Checking a proposed bound for an Ising–XXZ model on a strip of four triangles

Each site has a spin ½ with Pauli matrices X, Y, Z, and a string is a product of these. A bound on the lowest eigenvalue E₀ is claimed by adding the numbered lines. Is the proof sound, and is the claim true?
  (a) H = −4Z₁Z₂ − Z₁Z₃ − 4Z₂Z₃ − 4Z₂Z₄ − 4Z₃Z₄ − 4Z₃Z₅ − 4Z₄Z₅ − Z₄Z₆ − 4Z₅Z₆ + X₂X₄ + Y₂Y₄ + X₁X₃ + Y₁Y₃
    (1) −4Z₃Z₄ − 4Z₃Z₅ − 4Z₄Z₅ ≥ −4, as the strings commute, and their product keeps the three terms from all being negative
    (2) −Z₁Z₃ + X₁X₃ + Y₁Y₃ ≥ −1, as one term is frustrated
    (3) −4Z₁Z₂ + X₂X₄ ≥ −√17, as these anticommute
    (4) −4Z₂Z₃ + Y₂Y₄ ≥ −√17, as these anticommute
    (5) −4Z₂Z₄ ≥ −4
    (6) −Z₄Z₆ ≥ −1
    (7) −4Z₅Z₆ ≥ −4
    Claim: E₀ ≥ −14 − 2√17
  (b) H = 3Z₁Z₂ − 2Z₁Z₃ − 2Z₂Z₃ − 2Z₂Z₄ − 2Z₃Z₄ − 2Z₃Z₅ − 3Z₄Z₅ − 2Z₄Z₆ − 2Z₅Z₆ + X₄X₆ + Y₄Y₆ + X₁X₃ + Y₁Y₃
    (1) −2Z₄Z₆ + X₄X₆ + Y₄Y₆ ≥ −2, as one term is frustrated
    (2) 3Z₁Z₂ − 2Z₁Z₃ − 2Z₂Z₃ ≥ −3, as one term is frustrated
    (3) X₁X₃ − 2Z₃Z₄ − 2Z₃Z₅ ≥ −3, as these anticommute
    (4) Y₁Y₃ ≥ −1
    (5) −2Z₂Z₄ ≥ −2
    (6) −3Z₄Z₅ ≥ −3
    (7) −2Z₅Z₆ ≥ −2
    Claim: E₀ ≥ −16
  (c) H = Z₁Z₂ − Z₁Z₃ + Z₂Z₃ − Z₂Z₄ − Z₃Z₄ − Z₃Z₅ + Z₄Z₅ − Z₄Z₆ + Z₅Z₆ + 3X₁X₃ + 3Y₁Y₃ + X₂X₄ + Y₂Y₄
    (1) Z₂Z₃ − Z₂Z₄ − Z₃Z₄ ≥ −1, as one term is frustrated
    (2) −Z₁Z₃ + 3X₁X₃ + 3Y₁Y₃ ≥ −5, as one term is frustrated
    (3) Z₁Z₂ ≥ −1
    (4) X₂X₄ + Z₄Z₅ ≥ −√2, as these anticommute
    (5) Y₂Y₄ − Z₄Z₆ ≥ −√2, as these anticommute
    (6) −Z₃Z₅ ≥ −1
    (7) Z₅Z₆ ≥ −1
    Claim: E₀ ≥ −9 − 2√2

Proved bounds are rounded outwards (lower ones down, upper ones up). Percentages come from the rounded numbers as printed.

(a) Line by line:
(1) (−Z₃Z₄)(−Z₃Z₅) = Z₄Z₅, so when the first two terms are negative the third is negative too. The least value is −12, not −4.
(2) (−Z₁Z₃)(X₁X₃) = Y₁Y₃, so when the first two terms are negative the third is positive. The cheapest term to give up leaves −1.
(3) (−4Z₁Z₂ + X₂X₄)² = 17, so the minimum is −√17.
(4) (−4Z₂Z₃ + Y₂Y₄)² = 17, so the minimum is −√17.
(5) (−4Z₂Z₄)² = 16, so the minimum is −4.
(6) (−Z₄Z₆)² = 1, so the minimum is −1.
(7) (−4Z₅Z₆)² = 16, so the minimum is −4.
The left sides add up to H. With line (1) corrected, the argument proves only E₀ ≥ −12 − 1 − √17 − √17 − 4 − 1 − 4 = −22 − 2√17 ≥ −30.2463, against the claimed −14 − 2√17 ≈ −22.2462.

For an upper bound, take the uniform mixture with Z₁Z₂ = Z₂Z₄ = Z₃Z₄ = Z₃Z₅ = Z₅Z₆ = 1. Only products of the fixed strings have nonzero means, so ⟨Z₁Z₃⟩ = ⟨Z₂Z₃⟩ = ⟨Z₄Z₅⟩ = ⟨Z₄Z₆⟩ = 1, ⟨X₂X₄⟩ = ⟨Y₂Y₄⟩ = ⟨X₁X₃⟩ = ⟨Y₁Y₃⟩ = 0. This gives ⟨H⟩ = −4 − 1 − 4 − 4 − 4 − 4 − 4 − 1 − 4 = −30. That is below the claimed bound, so the claim is false.

Hence −30.2463 ≤ E₀ ≤ −30, a gap of 0.82% of the trial energy's depth below the spectrum's mean (at 0). Numerically (uncertified) E₀ ≈ −30.0000, so the lower bound has all of the slack.

(b) Line by line:
(1) (−Z₄Z₆)(X₄X₆) = Y₄Y₆, so when the first two terms are negative the third is positive. The cheapest term to give up leaves −2.
(2) (Z₁Z₂)(−Z₁Z₃) = −Z₂Z₃, so when the first two terms are negative the third is positive. The cheapest term to give up leaves −3.
(3) Z₃Z₄ and Z₃Z₅ commute, and leave the cross term 2(−2Z₃Z₄)(−2Z₃Z₅) = 8Z₄Z₅. The square is 9 + 8Z₄Z₅, so the minimum is −√17, not −3.
(4) (Y₁Y₃)² = 1, so the minimum is −1.
(5) (−2Z₂Z₄)² = 4, so the minimum is −2.
(6) (−3Z₄Z₅)² = 9, so the minimum is −3.
(7) (−2Z₅Z₆)² = 4, so the minimum is −2.
The left sides add up to H. With line (3) corrected, the argument proves only E₀ ≥ −2 − 3 − √17 − 1 − 2 − 3 − 2 = −13 − √17 ≥ −17.1232, against the claimed −16.

For an upper bound, take these blocks side by side (unnormalized, with Z = 1 on ↑):
  7|↑↓↓⟩ − |↓↓↑⟩ on sites 1, 2 and 3, with ⟨Z₂⟩ = ⟨Z₁Z₃⟩ = −1, ⟨Z₃⟩ = ⟨Z₁Z₂⟩ = −24/25, ⟨X₁X₃⟩ = ⟨Y₁Y₃⟩ = −7/25, ⟨Z₂Z₃⟩ = 24/25
  |↓↓↓⟩ on sites 4, 5 and 6, with ⟨Z₄⟩ = ⟨Z₅⟩ = −1, ⟨X₄X₆⟩ = ⟨Y₄Y₆⟩ = 0, ⟨Z₄Z₅⟩ = ⟨Z₄Z₆⟩ = ⟨Z₅Z₆⟩ = 1
A term's mean is the product of its parts' means in the blocks. This gives ⟨H⟩ = 3·(−24/25) − 2·(−1) − 2·(24/25) − 2·(−1)·(−1) − 2·(−24/25)·(−1) − 2·(−24/25)·(−1) − 3 − 2 − 2 − 7/25 − 7/25 = −81/5 = −16.2. That is below the claimed bound, so the claim is false.

Hence −17.1232 ≤ E₀ ≤ −16.2, a gap of 5.7% of the trial energy's depth below the spectrum's mean (at 0). Numerically E₀ ≈ −16.2195, so the lower bound has 98% of the slack.

(c) Line by line:
(1) (Z₂Z₃)(−Z₂Z₄) = −Z₃Z₄, so when the first two terms are negative the third is positive. The cheapest term to give up leaves −1.
(2) (−Z₁Z₃)(X₁X₃) = Y₁Y₃, so when the first two terms are negative the third is positive. The cheapest term to give up leaves −5.
(3) (Z₁Z₂)² = 1, so the minimum is −1.
(4) (X₂X₄ + Z₄Z₅)² = 2, so the minimum is −√2.
(5) (Y₂Y₄ − Z₄Z₆)² = 2, so the minimum is −√2.
(6) (−Z₃Z₅)² = 1, so the minimum is −1.
(7) (Z₅Z₆)² = 1, so the minimum is −1.
The left sides add up to H. So the proof is sound, and E₀ ≥ −9 − 2√2 ≥ −11.8285.

For an upper bound, take the uniform mixture with X₁X₃ = Y₁Y₃ = Z₄Z₅ = Z₅Z₆ = −1, Z₂Z₄ = 1. Then ⟨Z₁Z₂⟩ = ⟨Z₂Z₃⟩ = ⟨Z₃Z₄⟩ = ⟨Z₃Z₅⟩ = ⟨X₂X₄⟩ = ⟨Y₂Y₄⟩ = 0, ⟨Z₁Z₃⟩ = −1, ⟨Z₄Z₆⟩ = 1. This gives ⟨H⟩ = 1 − 1 − 1 − 1 − 1 + 3·(−1) + 3·(−1) = −9.

Hence −11.8285 ≤ E₀ ≤ −9, a gap of 31% of the trial energy's depth below the spectrum's mean (at 0). Numerically E₀ ≈ −9.0000, so the lower bound has all of the slack.